Squares of differential operators for a position-dependent mass

(a) On the line, with p = −i d/dx, let H = 4px²p + p² + 2x⁴ + x. Enclose E₀, the infimum of ⟨H⟩.
(b) As in (a), with H = 4px²p + p² + 2x⁴ + 2x.
(c) As in (a), with H = 4px²p + p² + 2x⁴ + 6x.

Bounds are rounded outwards (lower ones down, upper ones up). Gaps and percentages come from the rounded numbers as printed.

(a) H is real, so take ψ real. Products are reduced by parts: ∫fψψ′ = −½∫f′ψ².

The squares
  2‖x²ψ − (3/20)ψ′ − (2/5)ψ‖² = ⟨(9/200)p² + 2x⁴ − (8/5)x² + (3/5)x + 8/25⟩
  4‖xψ′‖² = ⟨4px²p⟩
  (191/200)‖ψ′ + (240/191)xψ + (36/191)ψ‖² = ⟨(191/200)p² + (288/191)x² + (432/955)x − 5568/4775⟩
  (88/955)‖xψ − (25/88)ψ‖² = ⟨(88/955)x² − (10/191)x + 125/16808⟩
add up to ⟨H − 369/440⟩, so E₀ ≥ 369/440 > 0.83.

Mixing xψ′ into the squares does better:
  2‖x²ψ + (7/5)xψ′ + (1/40)ψ′ + (1/2)ψ‖² = ⟨(98/25)px²p + (7/50)pxp + (1/800)p² + 2x⁴ − (32/5)x² − (1/10)x − 9/10⟩
  (2/25)‖xψ′ − (7/8)ψ′ − (25/8)xψ‖² = ⟨(2/25)px²p − (7/50)pxp + (49/800)p² + (25/32)x² + (1/2)x − 7/32⟩
  (15/16)‖ψ′ + (73/30)xψ + (2/15)ψ‖² = ⟨(15/16)p² + (5329/960)x² + (73/120)x − 1087/480⟩
  (13/192)‖xψ − (4/65)ψ‖² = ⟨(13/192)x² − (1/120)x + 1/3900⟩
These add up to ⟨H − 2199/650⟩, so E₀ ≥ 2199/650 > 3.38.

The state e^(−x²) has ⟨px²p⟩ = 3/4, ⟨p²⟩ = 1, ⟨x⁴⟩ = 3/16 and ⟨x⟩ = 0, so E₀ ≤ 3 + 1 + 3/8 = 35/8 < 4.38.

So 3.38 ≤ E₀ ≤ 4.38, a gap of 42% of the height above the least value of H's Weyl symbol (2.37). Numerically (uncertified) E₀ ≈ 3.992. On the same scale the lower bounds 0.83 and 3.38 miss it by 133% and 26%, and the upper by 16%.

(b) The squares
  2‖x²ψ − (1/3)ψ′ − (1/3)ψ‖² = ⟨(2/9)p² + 2x⁴ − (4/3)x² + (4/3)x + 2/9⟩
  4‖xψ′‖² = ⟨4px²p⟩
  (7/9)‖ψ′ + (9/7)xψ + (5/14)ψ‖² = ⟨(7/9)p² + (9/7)x² + (5/7)x − 227/252⟩
  (1/21)‖xψ − (1/2)ψ‖² = ⟨(1/21)x² − (1/21)x + 1/84⟩
add up to ⟨H − 2/3⟩, so E₀ ≥ 2/3 > 0.66.

Mixing xψ′ into the squares does better:
  2‖x²ψ + (11/8)xψ′ + (1/12)ψ′ + (11/24)ψ‖² = ⟨(121/32)px²p + (11/24)pxp + (1/72)p² + 2x⁴ − (77/12)x² − (1/3)x − 121/144⟩
  (7/32)‖xψ′ − (22/21)ψ′ − (16/7)xψ − (1/21)ψ‖² = ⟨(7/32)px²p − (11/24)pxp + (121/504)p² + (8/7)x² + (22/21)x − 517/1008⟩
  (47/63)‖ψ′ + (249/94)xψ + (31/94)ψ‖² = ⟨(47/63)p² + (6889/1316)x² + (2573/1974)x − 22445/11844⟩
  (11/282)‖xψ − (5/22)ψ‖² = ⟨(11/282)x² − (5/282)x + 25/12408⟩
These add up to ⟨H − 857/264⟩, so E₀ ≥ 857/264 > 3.24.

The state e^(−x²) has ⟨px²p⟩ = 3/4, ⟨p²⟩ = 1, ⟨x⁴⟩ = 3/16 and ⟨x⟩ = 0, so E₀ ≤ 3 + 1 + 3/8 = 35/8 < 4.38.

So 3.24 ≤ E₀ ≤ 4.38, a gap of 40% of the height above the least value of H's Weyl symbol (2.82). Numerically (uncertified) E₀ ≈ 3.878. On the same scale the lower bounds 0.66 and 3.24 miss it by 114% and 23%, and the upper by 18%.

(c) The squares
  2‖x²ψ − (1/2)ψ′ − (3/4)ψ‖² = ⟨(1/2)p² + 2x⁴ − 3x² + 2x + 9/8⟩
  4‖xψ′‖² = ⟨4px²p⟩
  (1/2)‖ψ′ + (7/3)xψ + (3/2)ψ‖² = ⟨(1/2)p² + (49/18)x² + (7/2)x − 1/24⟩
  (5/18)‖xψ + (9/10)ψ‖² = ⟨(5/18)x² + (1/2)x + 9/40⟩
add up to ⟨H + 157/120⟩, so E₀ ≥ −157/120 > −1.31.

Mixing xψ′ into the squares does better:
  2‖x²ψ + (11/8)xψ′ + (1/8)ψ′ + (5/16)ψ‖² = ⟨(121/32)px²p + (11/16)pxp + (1/32)p² + 2x⁴ − 7x² − (1/2)x − 85/128⟩
  (7/32)‖xψ′ − (11/7)ψ′ − (32/7)xψ − (15/14)ψ‖² = ⟨(7/32)px²p − (11/16)pxp + (121/224)p² + (32/7)x² + (29/7)x − 139/128⟩
  (3/7)‖ψ′ + (13/6)xψ + ψ‖² = ⟨(3/7)p² + (169/84)x² + (13/7)x − 1/2⟩
  (5/12)‖xψ + (3/5)ψ‖² = ⟨(5/12)x² + (1/2)x + 3/20⟩
These add up to ⟨H − 21/10⟩, so E₀ ≥ 21/10 = 2.1.

The state e^(−(x + 1/2)²) has ⟨px²p⟩ = 1, ⟨p²⟩ = 1, ⟨x⁴⟩ = 5/8 and ⟨x⟩ = −1/2, so E₀ ≤ 4 + 1 + 5/4 − 3 = 13/4 = 3.25.

So 2.10 ≤ E₀ ≤ 3.25, a gap of 24% of the height above the least value of H's Weyl symbol (4.80). Numerically (uncertified) E₀ ≈ 2.716. On the same scale the lower bounds −1.31 and 2.10 miss it by 84% and 13%, and the upper by 11%.